Model of an ion on its first red and second blue sidebands with a Stark term: second level of a sector

A doublet (σz = ±1, σ₊ = σ₋† = |↑⟩⟨↓|) couples to an untruncated oscillator a. In units of a's quantum,
H = a†a + 0.25σz − 0.25σz a†a + (aσ₊ + a†σ₋) + 0.6(a†²σ₊ + a²σ₋).
Enclose the second-lowest eigenvalue E among the states that H connects to |0,↓⟩ (no quanta).

Bounds are rounded outwards (lower ones down, upper ones up). Gaps come from the printed numbers.

aσ₊ annihilates |0,↓⟩, and a†²σ₊ and a†σ₋ alternately generate |0,↓⟩, |2,↑⟩, |3,↓⟩, |5,↑⟩, |6,↓⟩, …. In this chain d(n) = ⟨n|H|n⟩ and β(n) = ⟨n−1|H|n⟩², counting sites from 0.
|3j,↓⟩: d(2j) = 3j − 0.25 + 0.25(3j) = 3.75j − 0.25, β(2j) = 3j.
|3j+2,↑⟩: d(2j+1) = (3j+2) + 0.25 − 0.25(3j+2) = 2.25j + 1.75, β(2j+1) = 0.36(3j+2)(3j+1).
Thus d = −0.25, 1.75, 3.5, 4, 7.25, 6.25, 11, 8.5, … and β = 0, 0.72, 3, 7.2, 6, 20.16, 9, 39.6, ….

For any weight q > 0, a link can lower the energy by at most qψ(n)² + (β/q)ψ(n−1)², by a completed square. So H ≥ diag R, with R(n) = d(n) − q(n) − β(n+1)/q(n+1) and q(0) = 0. For the tail, q(2j) = 0.5(3j) and q(2j+1) = 0.6(3j+2) give
R(2j) = 3.75j − 0.25 − 0.5(3j) − 0.6(3j+1) = 0.45j − 0.85,
R(2j+1) = 2.25j + 1.75 − 0.6(3j+2) − 2 = 0.45j − 1.45.
Beyond site 12, R(n) ≥ R(13) = 1.25 ≥ x = −0.13, so there the pivots of H − x, eliminated inwards by p(n) = d(n) − x − β(n+1)/p(n+1), are at least q(n). From q(13) = 12, rounding down:
p(12): 22.38 − 136.8/12 → 10.98
p(11): 13.13 − 18/10.98 → 11.49
p(10): 18.63 − 97.92/11.49 → 10.107
p(9): 10.88 − 15/10.107 → 9.395
p(8): 14.88 − 65.52/9.395 → 7.906
p(7): 8.63 − 12/7.906 → 7.112
p(6): 11.13 − 39.6/7.112 → 5.561
p(5): 6.38 − 9/5.561 → 4.761
p(4): 7.38 − 20.16/4.761 → 3.145
p(3): 4.13 − 6/3.145 → 2.222
p(2): 3.63 − 7.2/2.222 → 0.389
p(1): 1.88 − 3/0.389 → −5.833
p(0): −0.12 + 0.72/5.833 → 0.003
With one negative pivot, Sylvester's law of inertia allows at most one level below x, so E ≥ −0.13.

Cutting the chain after site 12 can only raise each level (Ritz). At x = −0.127, rounding up:
p(12): 22.377 → 22.377
p(11): 13.127 − 18/22.377 → 12.323
p(10): 18.627 − 97.92/12.323 → 10.681
p(9): 10.877 − 15/10.681 → 9.473
p(8): 14.877 − 65.52/9.473 → 7.961
p(7): 8.627 − 12/7.961 → 7.12
p(6): 11.127 − 39.6/7.12 → 5.566
p(5): 6.377 − 9/5.566 → 4.761
p(4): 7.377 − 20.16/4.761 → 3.143
p(3): 4.127 − 6/3.143 → 2.218
p(2): 3.627 − 7.2/2.218 → 0.381
p(1): 1.877 − 3/0.381 → −5.997
p(0): −0.123 + 0.72/5.997 → −0.002
Two are negative, so E < −0.127.

Likewise, with more digits and enough sites to converge, for levels 1 to 3:
level | uncoupled | lower | upper
1 | −0.25 | −0.8239 | −0.8238
2 | 1.75 | −0.1285 | −0.1284
3 | 3.5 | 0.8018 | 0.8019
Levels 1 and 2 stay at least 0.695 apart.

Levels 1 to 3 have the mean spacing D ≈ 0.813. Each row is a separate certificate, whose pivots keep more digits than the worked ones.
last site kept | lower (pivots) | upper (chain cut there) | gap/D | time
1 | −1.00 (tail) | 2.07 | 3.8 | 4 ms
3 | −0.55 (tail) | 0.36 | 1.1 | 3 ms
6 | −0.145 | −0.052 | 0.11 | 3 ms
10 | −0.1292 | −0.1263 | 0.0036 | 4 ms
14 | −0.128436 | −0.128413 | 2.8e-5 | 4 ms
18 | −0.128429356 | −0.128429273 | 1.0e-7 | 4 ms
(tail): set by the least R further out.

The uncertified eigenvector's largest weights are 34% on |0,↓⟩, 21% on |5,↑⟩ and 14% on |3,↓⟩, with ⟨a†a⟩ ≈ 3.82 and ⟨σz⟩ ≈ −0.290.